A particle in a polyomino of 16 squares with one partition

· · A · · ·
· · B C D ·
· · E F G ·
H I J K L M
· N O P · ·

A to P are unit squares. A wall of zero thickness stands between K and L. Bound the lowest eigenvalue λ of the continuum −∇² in the lettered region, with ψ = 0 on its walls. Where is the coarse lower bound's slack?

Bounds are rounded outwards (lower ones down, upper ones up). Gaps come from the printed bounds.

Enlarging the region lowers λ, so the enclosing 6×5 box gives λ ≥ π²(1/36 + 1/25) ≥ 0.6689. Rounding it into a disc of the same area 16 also lowers it (Faber–Krahn), so λ ≥ 2.4048²π/16 ≥ 1.135. Along a wall-to-wall chord of length ℓ, the kinetic energy is at least π²/ℓ² per unit probability. Summed over the axis-parallel chords through a point, 1/ℓ² is 1/25 + 1/16 = 41/400 in J; 1/16 + 1/16 = 1/8 in K; 1/25 + 1/9 = 34/225 in B, E and O; 1/16 + 1/9 = 25/144 in C, F and P; 1/9 + 1/9 = 2/9 in D and G; 1/16 + 1/4 = 5/16 in I; and no less in A, H, L, M and N. So λ ≥ 41π²/400 ≥ 1.011.

The inscribed 2×4 rectangle BCEFJKOP gives λ ≤ 5π²/16 ≤ 3.085. A better trial state mixes the normalized ground states of three rectangles, each extended by zero: u₁ on BCEFJKOP (2×4, level 3.085), u₂ on BCDEFG (3×2, level 3.565) and u₃ on IJKNOP (3×2, level 3.565). Where they overlap, (∫uᵢuⱼ, ∫∇uᵢ·∇uⱼ) is (0.486, 0.834) for u₁u₂ and u₁u₃. These are rounded to the safe side, and ψ = 2u₁ + u₂ + u₃ has ∫ψ² ≥ 9.888 and ∫|∇ψ|² ≤ 26.142, so λ ≤ 2.644.

Hersch's method gives each shared edge its own number p, and adds p∫ψ² over that edge to the energy on one side and −p∫ψ² on the other, which changes nothing in total. Each square then separates into intervals with these Robin coefficients at their ends (∞ at walls), and λ is at least the lowest square's level. The table gives each interval's two coefficients and its ground state, with rounded constants and coordinates measured within the square, and adds up the exact levels, each rounded down.

square | x ends: ground state | y ends: ground state | level ≥
A | (∞, ∞): sin(πx) | (−2.8, ∞): sinh(2.78(1−y)) | 9.869 − 7.720 = 2.149
B | (∞, −0.3): sin(1.35x) | (−0.6, 2.8): sin(0.545(1−y) + 0.19) | 1.829 + 0.297 = 2.126
C | (0.3, 0.7): cos(0.945x − 0.31) | (−0.6, ∞): sin(1.05(1−y)) | 0.892 + 1.108 = 2.000
D | (−0.7, ∞): sin(0.921(1−x)) | (−0.6, ∞): sin(1.05(1−y)) | 0.847 + 1.108 = 1.955
E | (∞, −0.2): sin(1.43x) | (−0.4, 0.6): sinh(0.194(1−y) + 0.33) | 2.050 − 0.038 = 2.012
F | (0.2, 0.9): cos(0.959x − 0.21) | (0.6, 0.6): cos(1.04y − 0.52) | 0.919 + 1.089 = 2.008
G | (−0.9, ∞): sin(0.542(1−x)) | (2, 0.6): cos(1.38y − 0.97) | 0.294 + 1.899 = 2.193
H | (∞, −2.8): sinh(2.78x) | (∞, ∞): sin(πy) | −7.720 + 9.869 = 2.149
I | (2.8, −1.3): sinh(1.21x + 0.46) | (0.6, ∞): sin(1.88(1−y)) | −1.469 + 3.533 = 2.064
J | (1.3, 0.1): cos(1.01x − 0.91) | (0.7, 0.4): cos(0.995y − 0.61) | 1.018 + 0.990 = 2.008
K | (−0.1, ∞): sin(1.50(1−x)) | (0.7, −0.6): sinh(0.557y + 1.1) | 2.263 − 0.310 = 1.953
L | (∞, 2.8): sin(2.43x) | (∞, −2): sinh(1.92y) | 5.892 − 3.668 = 2.224
M | (−2.8, ∞): sinh(2.78(1−x)) | (∞, ∞): sin(πy) | −7.720 + 9.869 = 2.149
N | (∞, −0.7): sin(0.921x) | (∞, −0.6): sin(1.05y) | 0.847 + 1.108 = 1.955
O | (0.7, 0.6): cos(1.08x − 0.57) | (∞, −0.7): sin(0.921y) | 1.168 + 0.847 = 2.015
P | (−0.6, ∞): sin(1.05(1−x)) | (∞, −0.7): sin(0.921y) | 1.108 + 0.847 = 1.955

Hence λ ≥ 1.953, set by K. Subdividing tightens this. Each row below uses the optimal p on its grid for the lower bound, and Rayleigh–Ritz with piecewise biquadratic functions for the upper one. Graded parts grow as 1:3:5:… from both ends.

parts per side | numbers p | functions | lower | upper | gap/upper | time
1 | 20 | 41 | 2.016 | 2.272 | 11% | 8 ms
2 equal | 104 | 209 | 2.108 | 2.242 | 6.0% | 20 ms
4 equal | 464 | 929 | 2.162 | 2.230 | 3.0% | 50 ms
8 equal | 1952 | 3905 | 2.191 | 2.224 | 1.5% | 0.2 s
8 graded | 1952 | 3905 | 2.203 | 2.220 | 0.77% | 0.2 s
16 graded | 8000 | 16001 | 2.2135 | 2.2183 | 0.22% | 1.0 s

The certificate's 1.953 closes 76% of the gap between Faber–Krahn's 1.135 and the upper bound 2.2183.

With undivided squares, the best p makes all 16 levels equal, and their Lagrange multipliers act as probabilities. On the best trial state the 16 inequalities have a total slack of 2.2183 − 2.016 ≈ 0.20. The shares, uncertified, are:

square | multiplier | trial probability | slack
F | 24.2% | 22.8% | 31.1%
J | 20.1% | 20.0% | 28.6%
E | 12.4% | 13.6% | 6.1%
K | 11.9% | 12.9% | 9.5%
C | 7.6% | 7.9% | 0.7%
O | 5.9% | 6.5% | 1.0%
B | 3.3% | 3.7% | 4.1%
G | 4.9% | 3.5% | 8.1%
P | 2.1% | 2.8% | 0.1%
I | 3.1% | 2.6% | 4.7%
D | 2.1% | 1.9% | 0.2%
N | 1.8% | 1.6% | 0.5%
L | 0.4% | 0.1% | 4.5%
A | 0.1% | 0.1% | 0.5%
the other two together | 0.1% | <0.1% | 0.3%